Local energies for hard-core bosons on a graph of seven sites and 14 bonds

The bonds ⟨ij⟩ are 1–2, 1–3, 1–4, 1–5, 2–4, 2–5, 2–6, 3–4, 3–5, 3–6, 4–5, 4–6, 5–6, 6–7. N bosons, at most one to a site, have H = Σ [V nᵢnⱼ − t(bᵢ†bⱼ + bⱼ†bᵢ)]. Enclose the lowest eigenvalue E₀ for
  (a) N = 5; t = 1; V = −1
  (b) N = 5; t = 1; V = −4

Bounds are rounded outwards (lower ones down, upper ones up). Percentages come from the rounded numbers as printed.

(a) No off-diagonal element is positive, so by Perron–Frobenius some ground state is nonnegative and has every symmetry. Up to the site permutations (2 3) and (4 5), the amplitudes (with their weights) are ψ₁ on 1111100 (1), ψ₂ on 1111010 (2), ψ₃ on 1111001 (2), ψ₄ on 1110011 (1), ψ₅ on 1101110 (2), ψ₆ on 1101101 (2), ψ₇ on 1101011 (4), ψ₈ on 1001111 (1), ψ₉ on 0111110 (1), ψ₁₀ on 0111101 (1), ψ₁₁ on 0111011 (2), ψ₁₂ on 0101111 (2). The weight w counts the configurations that share an amplitude. H is symmetric for the squared norm Σ wψ², and ⟨H⟩ = Σ wψ(Hψ)/Σ wψ². On the amplitudes, H acts as
  (Hψ)₁ = −9ψ₁ − 2ψ₂ − 2ψ₅
  (Hψ)₂ = −ψ₁ − 9ψ₂ − ψ₃ − 2ψ₅ − ψ₉
  (Hψ)₃ = −ψ₂ − 6ψ₃ − ψ₄ − 2ψ₆ − 2ψ₇ − ψ₁₀
  (Hψ)₄ = −2ψ₃ − 5ψ₄ − 4ψ₇ − 2ψ₁₁
  (Hψ)₅ = −ψ₁ − 2ψ₂ − 9ψ₅ − ψ₆ − ψ₉
  (Hψ)₆ = −2ψ₃ − ψ₅ − 6ψ₆ − 2ψ₇ − ψ₈ − ψ₁₀
  (Hψ)₇ = −ψ₃ − ψ₄ − ψ₆ − 7ψ₇ − ψ₈ − ψ₁₁ − ψ₁₂
  (Hψ)₈ = −2ψ₆ − 4ψ₇ − 6ψ₈ − 2ψ₁₂
  (Hψ)₉ = −2ψ₂ − 2ψ₅ − 9ψ₉ − ψ₁₀
  (Hψ)₁₀ = −2ψ₃ − 2ψ₆ − ψ₉ − 5ψ₁₀ − 2ψ₁₁ − 2ψ₁₂
  (Hψ)₁₁ = −ψ₄ − 2ψ₇ − ψ₁₀ − 7ψ₁₁ − 2ψ₁₂
  (Hψ)₁₂ = −2ψ₇ − ψ₈ − ψ₁₀ − 2ψ₁₁ − 7ψ₁₂
The row sums are −13, −14, −13, −13, −14, −13, −13, −14, −14, −14, −13, −13, so E₀ ≥ −14 (Gershgorin).

For any positive ψ, the lowest level is a weighted average of the entry-by-entry ratios Hψ/ψ, as the overlap of ψ with that nonnegative ground state shows. So the least ratio is a lower bound (Barta), while ⟨H⟩ is an upper bound. ψ = (14, 16, 10, 9, 16, 10, 9, 10, 17, 11, 9, 9) gives Hψ = (−190, −217, −134, −119, −217, −135, −120, −134, −228, −148, −119, −120), with ratios of about −13.57, −13.56, −13.4, −13.22, −13.56, −13.5, −13.33, −13.4, −13.41, −13.45, −13.22, −13.33. The least gives E₀ ≥ −95/7 ≥ −13.5715, and ⟨H⟩ = (−2660 − 6944 − 2680 − 1071 − 6944 − 2700 − 4320 − 1340 − 3876 − 1628 − 2142 − 2160)/(196 + 512 + 200 + 81 + 512 + 200 + 324 + 100 + 289 + 121 + 162 + 162) ≤ −13.4540.

ψ = (60, 67, 38, 32, 67, 38, 32, 36, 69, 41, 31, 32) gives Hψ = (−808, −904, −508, −426, −904, −512, −431, −484, −930, −552, −418, −427), with ratios of about −13.47, −13.49, −13.37, −13.31, −13.49, −13.47, −13.47, −13.44, −13.48, −13.46, −13.48, −13.34. The least gives E₀ ≥ −904/67 ≥ −13.4926, and ⟨H⟩ = (−48480 − 121136 − 38608 − 13632 − 121136 − 38912 − 55168 − 17424 − 64170 − 22632 − 25916 − 27328)/(3600 + 8978 + 2888 + 1024 + 8978 + 2888 + 4096 + 1296 + 4761 + 1681 + 1922 + 2048) ≤ −13.4633.

Hence −13.4926 ≤ E₀ ≤ −13.4633, a gap of 0.66% of the trial energy's depth below the best unsymmetrized configuration (at −9). Numerically (uncertified) E₀ ≈ −13.4643, so the lower bound has 97% of the slack.

(b) Now
  (Hψ)₁ = −36ψ₁ − 2ψ₂ − 2ψ₅
  (Hψ)₂ = −ψ₁ − 33ψ₂ − ψ₃ − 2ψ₅ − ψ₉
  (Hψ)₃ = −ψ₂ − 21ψ₃ − ψ₄ − 2ψ₆ − 2ψ₇ − ψ₁₀
  (Hψ)₄ = −2ψ₃ − 20ψ₄ − 4ψ₇ − 2ψ₁₁
  (Hψ)₅ = −ψ₁ − 2ψ₂ − 36ψ₅ − ψ₆ − ψ₉
  (Hψ)₆ = −2ψ₃ − ψ₅ − 24ψ₆ − 2ψ₇ − ψ₈ − ψ₁₀
  (Hψ)₇ = −ψ₃ − ψ₄ − ψ₆ − 25ψ₇ − ψ₈ − ψ₁₁ − ψ₁₂
  (Hψ)₈ = −2ψ₆ − 4ψ₇ − 24ψ₈ − 2ψ₁₂
  (Hψ)₉ = −2ψ₂ − 2ψ₅ − 36ψ₉ − ψ₁₀
  (Hψ)₁₀ = −2ψ₃ − 2ψ₆ − ψ₉ − 20ψ₁₀ − 2ψ₁₁ − 2ψ₁₂
  (Hψ)₁₁ = −ψ₄ − 2ψ₇ − ψ₁₀ − 25ψ₁₁ − 2ψ₁₂
  (Hψ)₁₂ = −2ψ₇ − ψ₈ − ψ₁₀ − 2ψ₁₁ − 28ψ₁₂
The row sums are −40, −38, −28, −28, −41, −31, −31, −32, −41, −29, −31, −34, so E₀ ≥ −41.

ψ = (6, 4, 1, 1, 6, 1, 1, 1, 6, 1, 1, 1) gives Hψ = (−236, −157, −31, −28, −237, −36, −31, −32, −237, −34, −31, −34), with ratios of about −39.33, −39.25, −31, −28, −39.5, −36, −31, −32, −39.5, −34, −31, −34. The least gives E₀ ≥ −79/2 = −39.5, and ⟨H⟩ = (−1416 − 1256 − 62 − 28 − 2844 − 72 − 124 − 32 − 1422 − 34 − 62 − 68)/(36 + 32 + 2 + 1 + 72 + 2 + 4 + 1 + 36 + 1 + 2 + 2) = −7420/191 ≤ −38.8481.

ψ = (20, 13, 2, 1, 20, 2, 1, 1, 20, 2, 1, 1) gives Hψ = (−786, −511, −64, −30, −788, −77, −33, −34, −788, −72, −32, −35), with ratios of about −39.3, −39.31, −32, −30, −39.4, −38.5, −33, −34, −39.4, −36, −32, −35. The least gives E₀ ≥ −197/5 = −39.4, and ⟨H⟩ = (−15720 − 13286 − 256 − 30 − 31520 − 308 − 132 − 34 − 15760 − 144 − 64 − 70)/(400 + 338 + 8 + 1 + 800 + 8 + 4 + 1 + 400 + 4 + 2 + 2) ≤ −39.2906.

Hence −39.4 ≤ E₀ ≤ −39.2906, a gap of 3.3% of the trial energy's depth below the best unsymmetrized configuration (at −36). Numerically E₀ ≈ −39.3345, so the lower bound has 60% of the slack.